Second-order perturbation theory made rigorous: a lower bound on the ³S° energy of Rb³¹⁺

In Rb³¹⁺, N = 6 electrons move around a fixed nucleus of charge Z = 37. In atomic units their nonrelativistic Hamiltonian is H = Σ h_i + Σ 1/r_ij, with h = −½∇² − Z/r and the second sum over the 15 pairs. We bound E, the lowest energy with total spin S = 1, orbital angular momentum L = 0 and odd parity, in the continuum and not just in a basis set. H conserves those and the z components of S and L, so we fix them all. States and levels of H always mean those of this sector. Working is shown rounded, but the final bounds have been verified in interval arithmetic from the exact integrals. Bounds on E are rounded outwards, and the windows between them come from the printed numbers. Some other working uses unrounded values, so its last digits may not match, and a number printed as zero may only be small.

Shells and pairs
The levels of h are −Z²/2n², which is −684.5 for the K shell (1s) and −171.125 for the L shell (2s and 2p). Call everything orthogonal to them external, or X. There h ≥ −Z²/18 = −76.1. The lowest occupation of the shells is K²L⁴, with a one-electron energy of −(3/2)Z² = −2053.5. Its only ³S° term comes from the configuration 1s² 2s 2p³. Call it Φ. Here are the hydrogenic pair states ψ, with the mean number of pairs that Φ has in each. The last column is the squared norm of the part of ψ/r₁₂ in which both electrons are external.
pair | number | ⟨r₁₂⟩ | ⟨1/r₁₂⟩ | both external
1s² ¹S | 1 | 0.05912 | 23.12 | 262
1s2s ¹S | 1/2 | 0.1668 | 8.578 | 49.8
1s2s ³S | 3/2 | 0.1692 | 6.953 | 1.35
1s2p ¹P° | 3/2 | 0.1381 | 9.615 | 25.9
1s2p ³P° | 9/2 | 0.1454 | 8.352 | 6.00
2s² ¹S | 0 | 0.2288 | 5.564 | –
2s2p ¹P° | 2 | 0.1818 | 7.082 | 17.6
2s2p ³P° | 1 | 0.2407 | 4.914 | 2.18
2p² ¹S | 0 | 0.1846 | 8.021 | –
2p² ³P | 3 | 0.1951 | 6.070 | 4.94
2p² ¹D | 0 | 0.1909 | 6.851 | –
The pairs 2s² ¹S and 2p² ¹S have the same symmetry. The element between them is 0.05102 for r₁₂.

The upper bound
Summed over the pairs, the repulsion is 23.12 + (1/2)·8.578 + (3/2)·6.953 + (3/2)·9.615 + (9/2)·8.352 + 2·7.082 + 4.914 + 3·6.070 = 127.1, so the hydrogenic state has the energy −1926.4. With Z − q in place of Z in its orbitals, it has −(3/2)(Z² − q²) + 3.436(Z − q). That is least at q = 1.15, and gives E ≤ −1928.3. Hydrogenic orbitals with the separate charges 36.6 for 1s, 35.3 for 2s and 34.4 for 2p, made orthogonal in order of n, give E ≤ −1929.6.

Floors under the other states
Bazley's inequality says that 1/r₁₂ ≥ Π(Π r₁₂ Π)⁻¹Π for any projector Π on pair states. For each pair we may choose Π according to where the other electrons are, since that commutes with everything that acts on the pair. Take Π to project on the KK, KL or LL pair states, whichever makes the number of K electrons 2. The resulting Hamiltonian conserves the occupation of the shells. With two K electrons, each pair within the K and L shells keeps a repulsion of 1/⟨r₁₂⟩. The exception is 2s² ¹S with 2p² ¹S, whose 2 × 2 matrix has to be inverted. That gives them 4.658 and 5.771, with −1.287 between them. All other pairs keep nothing.

In K²L³X, the K and L electrons must have spin 1/2 or 3/2. Of such terms, 1s² 2s² 2p with 1s² 2p³ ²P° keeps the least repulsion, 16.91 + 5.996 + 3·5.909 + (1/2)·7.243 + (3/2)·6.876 + 4.658 + (1/2)·5.501 + (3/2)·4.154 = 68.2 in 1s² 2s² 2p, likewise 74.6 in 1s² 2p³, and −1.1 between them. The lower eigenvalue of that matrix is 68.0. In the same way, each other occupation that occurs in the sector has a floor under its energy.
occupation | one-electron energy ≥ | lowest term | repulsion kept | floor
K²L³X | −1958.4 | 1s² 2s² 2p with 1s² 2p³ ²P° | 68.0 | −1890.4
K²L²X² | −1863.4 | 1s² 2s² with 1s² 2p² ¹S | 45.0 | −1818.4
KL⁵ | −1540.1 | – | 0 | −1540.1
KL⁴X | −1445.1 | – | 0 | −1445.1
KL³X² | −1350.0 | – | 0 | −1350.0
L⁵X | −931.7 | – | 0 | −931.7
L⁴X² | −836.6 | – | 0 | −836.6
Of the remaining occupations that symmetry doesn't rule out, K²LX³ has the lowest floor, −1739.5.
Φ itself keeps a repulsion of 101.1, for an energy of −1952.4. So far, then, E ≥ −1952.4.

Treating Φ exactly
We needn't give up any repulsion in Φ. Let μ = ⟨Φ|H|Φ⟩ = −1926.4, and let R = (H − μ)Φ be the residual. Divide the states orthogonal to Φ into parts, such that H is at least the operator that equals μ + g_c on part c, and let w_c be the squared norm of R in that part. For a state aΦ + Σ χ_c, completing the square in each χ_c gives
⟨H − μ + x⟩ ≥ x|a|² + Σ [2 Re(a⟨χ_c|R⟩) + (x + g_c)|χ_c|²] ≥ [x − Σ w_c/(x + g_c)]|a|².
So E ≥ μ − x whenever every x + g_c is positive and x ≥ Σ w_c/(x + g_c). This is the Feshbach–Schur, or Löwdin, bound. Each gap g_c is a floor less μ.

Since Φ is an eigenstate of Σ h_i, R is just the part of (Σ 1/r_ij)Φ that is orthogonal to Φ. Its weight in KL³X² is (1/2)·49.8 + (3/2)·1.35 + (3/2)·25.9 + (9/2)·6.00 = 92.7. Its weight in K²L³X can be estimated from the spherical mean Y(r) of the potential that an outer electron feels from the others. The external part of Y times its orbital has a squared norm of ⟨Y²⟩ less the part within K and L, which is 1345 − 1181 = 164 for 2s and 1553 − 1399 = 154 for 2p. That adds up to 626 over the outer electrons, and with exchange and the other moves it is 515. Its whole squared norm is the variance σ² = 1100, and the lowest gap is g = 36.0. Temple's inequality would give x = σ²/g = 30.6. Our inequality with a single part needs x(x + 36.0) = 1100, or x = 19.7. But not all of R lies at the lowest floor. With one part for each occupation, x = 11.9:
part | weight w | gap g | w/(x + g)
K²L³X | 515 | 36.0 | 10.7
K²L²X² | 52.1 | 108.0 | 0.4
KL⁵ | 42.0 | 386.2 | 0.1
KL⁴X | 127 | 481.3 | 0.3
KL³X² | 92.7 | 576.4 | 0.2
L⁵X | 8.56 | 994.7 | 0.0
L⁴X² | 262 | 1090 | 0.2

Step 1
We can divide a part further by the hydrogenic shell n of its external electrons, counting the continuum as n = ∞. Beyond shell n, each has h ≥ −Z²/2(n + 1)². At each step we try separating the next shell wherever we can, as far as n = 4 for one external electron and n = 3 for two.

Fixing the angular momentum l of a lone external electron fixes the parity of the others and limits their L, which can rule out their lowest term. In each part of K²L³X that isn't yet divided by l, we try separating the l with the most weight among those that would raise the floor.

The Hamiltonian H′ behind the floors discards D = H − H′ ≥ 0, whose mean in Φ is Δ = 127.1 − 101.1 = 26.0. With P = |Φ⟩⟨Φ|, our bound amounts to dropping (1 − P)D(1 − P). If we drop (1 − τP)D(1 − τP) instead, R is multiplied by τ, and Φ loses (1 − τ)²Δ. Writing s = Σ w_c/(x + g_c), the condition becomes x ≥ (1 − τ)²Δ + τ²s, which at the best τ is x ≥ sΔ/(s + Δ).

Of the seven divisions that we try, we list the best two.
try | x falls by
separate n = 3 in K²L³X | 2.6
separate l = 1 in K²L³X | 0.3
use the discarded repulsion | 3.4
So we use the discarded repulsion. Then x = 8.6, with s = 12.8.

Step 2
Of the seven divisions that we try, we list the best three.
try | x falls by
separate n = 3 in K²L³X | 1.5
separate l = 1 in K²L³X | 0.1
separate n = 3 in K²L²X² | 0.1
So we separate n = 3 in K²L³X. Then x = 7.1, with:
part | weight w | gap g | w/(x + g)
K²L³X with n = 3 for X | 175 | 36.0 | 4.1
K²L³X with n ≥ 4 for X | 340 | 69.2 | 4.5

Step 3
The floors don't need any repulsion in Φ. So where Π would put a pair's electron back in the L shell to make K²L⁴, we can instead project on pairs with that electron in shell n = 3. The largest eigenvalue of r₁₂ is under 13.62/Z with a K partner and 16.81/Z with an L partner, so that shell's floor in K²L³X rises by 37(2/13.62 + 3/16.81) = 12.0. But Φ then keeps only its KK repulsion, so Δ grows to 110.2.

Of the eight divisions that we try, we list the best three.
try | x falls by
separate l = 1 in K²L³X with n = 3 for X | 0.1
separate n = 4 in K²L³X | 0.3
separate n = 3 in K²L²X² | 0.1
let the n = 3 electron of K²L³X feel the repulsion | −1.0
So we separate n = 4 in K²L³X. Then x = 6.8, with:
part | weight w | gap g | w/(x + g)
K²L³X with n = 4 for X | 49.2 | 69.2 | 0.6
K²L³X with n ≥ 5 for X | 291 | 84.7 | 3.2

Step 4
Of the eight divisions that we try, we list the best three.
try | x falls by
separate l = 1 in K²L³X with n = 3 for X | 0.1
separate l = 1 in K²L³X with n ≥ 5 for X | 0.0
separate n = 3 in K²L²X² | 0.1
let the n = 3 electron of K²L³X feel the repulsion | −0.8
We keep a try only if it lowers x by at least 0.2, before rounding. Here none does, so we stop.

The proof
Take x = 6.8. The lowest gap of any state is 36.0, so every x + g_c is positive, and Σ w_c/(x + g_c) = 174.97/42.775 + 49.202/76.049 + 290.55/91.450 + 52.126/114.80 + 42.008/393.04 + 127.43/488.11 + 92.695/583.17 + 8.5565/1001.5 + 262.28/1096.5 = 9.14. With Δ = 26.03, that makes sΔ/(s + Δ) = 6.77 ≤ x. So E ≥ μ − 6.8, with μ ≥ −1926.4.

Result
−1933.2 ≤ E ≤ −1929.6. The window of 3.6 is 2.8% of the hydrogenic state's repulsion, where Bazley's inequality alone left 22.8. For comparison, we try the hydrogenic states of eight other terms, each at its best q. Two come out below our window, and the higher of those is 1s² 2s² 2p² with 1s² 2p⁴ ¹D. It has a repulsion of 3.280Z, so with q = 1.09 its energy is at most −1933.9. That proves that the lowest ³S° state lies at least 0.7 above the lowest ¹D state.